Bottom of the lowest band, from local energies, in a simple cubic lattice with space group P4₃32

A particle in the infinite continuum has H = −∇² + V, where

V = −0.4 C₁ − 0.6 C₂
C₁ = sin(x + y) + sin(x − y) + cyclic
C₂ = sin 2x sin y + sin 2x cos z + cyclic

Lengths are in units of a/2π and energies of (2πħ/a)²/2m, for a cube of side a. Reciprocal vectors G = (h, j, l) have integer entries, and |G|² = h² + j² + l². Bound the least energy E₀, which is measured from V's mean. “+ cyclic” adds the two images, under x → y → z → x, of all the terms before it in its sum.

Bounds are rounded outwards (lower ones down, upper ones up). Percentages come from the printed numbers.

Term by term V ≥ −(0.4×6 + 0.6×6) = −6, and subdividing the cell proves V ≥ v = −3.75. To improve on E₀ ≥ −3.75, write H = (∇ + ∇S)†·(∇ + ∇S) + ε, with S real and periodic. Here ε = V + ∇²S − |∇S|² is the local energy of exp(−S). The first term is nonnegative and annihilates exp(−S), so min ε ≤ E₀ ≤ max ε (Barta).

Build S from C₁ and C₂. Each symmetrized wave C below has −∇²C = tC, so its coefficient in ∇Cᵢ·∇Cⱼ is that in CᵢCⱼ times (tᵢ + tⱼ − t)/2.

wave | t | size at most
C₁ | 2 | 6
C₂ | 5 | 6
C₃ = cos x cos y cos z + sin x sin y sin z | 3 | 2
C₄ = sin 2x cos y sin z + cyclic | 6 | 3
C₅ = cos(2x + 2y) + cos(2x − 2y) + cyclic | 8 | 6
C₆ = cos 2x sin 2y sin z − sin 2x cos 2y cos z + cyclic | 9 | 6
C₇ = sin 3x cos y − cos 3x sin z + cyclic | 10 | 6
C₈ = cos 3x cos y cos z − sin 3x sin y sin z + cyclic | 11 | 6
C₉ = sin 2x sin 2y sin 2z | 12 | 1
C₁₀ = cos 3x sin 2y − sin 3x sin 2z + cyclic | 13 | 6
C₁₁ = sin 3x sin 2y cos z − cos 3x sin y sin 2z + cyclic | 14 | 6
C₁₂ = cos 4x + cos 4y + cos 4z | 16 | 3
C₁₃ = cos 4x sin y cos z + cyclic | 18 | 3
C₁₄ = sin(3x + 3y) + sin(3x − 3y) + cyclic | 18 | 6
C₁₅ = cos 4x cos 2y − cos 4x cos 2z + cyclic | 20 | 6

C₁² = 3 + 4 C₄ − (1/2) C₅, so |∇C₁|² = 6 − 4 C₄ + C₅
C₁C₂ = 3 C₃ + (3/2) C₂ + C₆ − C₈ − (1/2) C₁₀, so ∇C₁·∇C₂ = 6 C₃ + (3/2) C₂ − C₆ + 2 C₈ + (3/2) C₁₀
C₂² = 3/2 + (3/4) C₁ + 2 C₄ + (1/2) C₇ + 3 C₉ + C₁₁ − (1/2) C₁₂ − C₁₃ − (1/4) C₁₄ + (1/4) C₁₅, so |∇C₂|² = 15/2 + 3 C₁ + 4 C₄ − 3 C₉ − 2 C₁₁ + (3/2) C₁₂ + 4 C₁₃ + C₁₄ − (5/4) C₁₅

For S = s₁C₁ + s₂C₂, ε has mean −6 s₁² − 7.5 s₂², and its terms include C₁ times −0.4 − 2 s₁ − 3 s₂² and C₂ times −0.6 − 5 s₂ − 3 s₁s₂.

The coefficients −0.2 and −0.12 would make ∇²S cancel V. Tuned for a term-by-term estimate, S = −0.12 C₁ − 0.12 C₂ gives
ε = −0.1944 − 0.2032 C₁ − 0.0432 C₂ − 0.1728 C₃ − 0.0144 C₅ + 0.0288 C₆ − 0.0576 C₈ + 0.0432 C₉ − 0.0432 C₁₀ + 0.0288 C₁₁ − 0.0216 C₁₂ − 0.0576 C₁₃ − 0.0144 C₁₄ + 0.018 C₁₅.
The waves add up to at most 3.3360 in size, so E₀ ≥ −3.531.

Subdivision proves −1.016 ≤ ε ≤ 0.45 everywhere.

Since min ε is concave in S, it can be maximized numerically, and then proved by subdivision. The listed waves join S in order of their terms' sizes in the last ε above. The shortfall is measured from the upper end of −0.4340 ≤ E₀ ≤ −0.4339, which Ritz's method and a Schur complement give in 604 fully symmetric functions (the ground state is positive, so it has that symmetry).

waves in S | rounded coefficients of C₁, C₂ | E₀ ≥ | relative shortfall | time
C₁ and C₂ | −0.12, −0.12 | −1.008 | 132% | 0.1 s
+ C₃, C₈ | −0.19, −0.11 | −0.680 | 57% | 3.5 s
+ C₆, C₁₀, C₁₁ | −0.18, −0.11 | −0.601 | 39% | 0.7 s
+ C₄, C₅, C₇, C₉, C₁₂, C₁₃, C₁₄, C₁₅ | −0.21, −0.12 | −0.511 | 18% | 1.0 s

The dual of the first row minimizes the energy over densities subject only to the uncertainty relation ⟨−∇²⟩ ≥ ⟨C₁⟩²/⟨6 − 4 C₄ + C₅⟩ and those for other mixtures of C₁ and C₂. These means are uncertified:

mean of | relaxed density | ground state
C₁ | 1.9 | 1.3
C₂ | 1.5 | 0.7
−∇² | 0.68 | 0.51

Second-order perturbation theory gives −0.4²×3/2 − 0.6²×(3/2)/5 ≈ −0.3480, which is provably too high, by about 20% of |E₀|.